The magnetization curve of a spin-(2, ½, ½) Heisenberg strip with three sites, three squares and ten hexagons per cell

Each cell n ∈ ℤ has spins aₙ, bₙ and cₙ of lengths 2, ½ and ½ (ħ = 1), and

H = H₀ − h Sᶻ_total, with H₀ = Σₙ [aₙ·bₙ + aₙ·aₙ₊₁ + bₙ·bₙ₊₁ + bₙ·cₙ₊₁ + cₙ·cₙ₊₁ + cₙ·aₙ₊₂].

Bound M, the ground state's Sᶻ per cell, for h ≥ 0.

Bounds on energies, M and h are rounded outwards (lower ones down, upper ones up). Widths come from the printed bounds.

Let e(h) be the ground-state energy per cell. At h = 6, the translates of

K = a₂·b₂ + a₂·a₃ + b₁·b₂ + b₁·c₂ + c₁·c₂ + c₁·a₃ − 3 aᶻ₂ − 3 aᶻ₃ − 1.75 bᶻ₁ − 4.25 bᶻ₂ − 4.25 cᶻ₁ − 1.75 cᶻ₂

add up to H. The lowest sectors of K begin at −13.378 for total Sᶻ = 2 (48 states), −13.824 for 3 (32), −13.848 for 4 (17) and −13.042 for 5 (6). So e(6) ≥ −13.848.

Below, L ≤ e comes in the same way from clusters of up to eight spins, with optimized weights. These are separate certificates, which are not printed, and L(6) = −13.528 improves on the bound from K. A matrix-product state with ⟨H₀⟩ ≤ ε and magnetization m (both rounded safely) gives e ≤ U = ε − hm, rounded up. Reversing all spins shows that M ≥ 0 for h > 0. A ground state at h is a trial state at h′, so (h′ − h)M ≤ U(h) − L(h′), and the best h′ on each side gives the last column. A cluster certificate proves M = 3 for h > 9.450.

h | ε | m | U | L | proved M
0 | −7.8003 | 0 | −7.8003 | −8.262 | within ±0.52
0.75 | −7.7248 | 0.1947 | −7.8708 | −8.341 | 0 to 0.74
1.5 | −7.4694 | 0.4208 | −8.1006 | −8.577 | 0 to 0.96
2.25 | −7.0222 | 0.659 | −8.5049 | −8.972 | 0.10 to 1.17
3 | −6.3816 | 0.9029 | −9.0903 | −9.545 | 0.34 to 1.39
3.75 | −5.5477 | 1.15 | −9.8602 | −10.247 | 0.59 to 1.61
4.5 | −4.5263 | 1.3976 | −10.8155 | −11.175 | 0.84 to 1.81
5.25 | −3.3302 | 1.643 | −11.9559 | −12.273 | 1.13 to 2.04
6 | −1.9782 | 1.8834 | −13.2786 | −13.528 | 1.40 to 2.25
6.75 | −0.488 | 2.1173 | −14.7797 | −15.002 | 1.67 to 2.42
7.5 | 1.1319 | 2.3447 | −16.4533 | −16.651 | 1.95 to 2.61
8.25 | 2.8921 | 2.5682 | −18.2955 | −18.407 | 2.19 to 2.81
9 | 4.8389 | 2.7939 | −20.3062 | −20.403 | 2.53 to 2.93
9.75 | 6.75 | 3 | −22.5 | −22.5 | 3

The trial magnetization rises at every step of this grid until it saturates.

At h = 4.5, the rows 3 and 6 give (−9.545 + 10.8155)/1.5 ≤ M ≤ (−10.8155 + 13.528)/1.5. That interval depends on the cluster (a run of sites in the order a₁, b₁, c₁, a₂, …) as follows. The row b₁…a₃ beats the −13.848 of K on the same cluster, because K has simple weights in place of the optimal ones.

best of up to three clusters of each length, by the sum of both L | L(3) | L(6) | M(4.5) | width, as a part of saturation | time
b₁…a₃ | −10.189 | −13.84 | 0.41 to 2.02 | 54% | 0.2 s
a₁…a₃ | −9.716 | −13.584 | 0.73 to 1.85 | 37% | 1 s
first table (up to 8 spins) | −9.545 | −13.528 | 0.84 to 1.81 | 32% | 2 s

The rounded table can't prove an exactly flat plateau, but it limits how wide one can be. A state of magnetization M has ⟨H₀⟩ ≥ L + hM for every row of the first table. To be a ground state it must lie at or below every trial energy, which is possible only between the fields listed here for chosen values of M.

M | ⟨H₀⟩ ≥ | lowest h | highest h
0 | −8.262 | 0 | (−7.0222 + 8.262)/0.659 ≤ 1.89
1 | −6.497 | (−6.497 + 7.4694)/(1 − 0.4208) ≥ 1.67 | (−3.3302 + 6.497)/(1.643 − 1) ≤ 4.93
2 | −1.502 | (−1.502 + 3.3302)/(2 − 1.643) ≥ 5.12 | (1.1319 + 1.502)/(2.3447 − 2) ≤ 7.65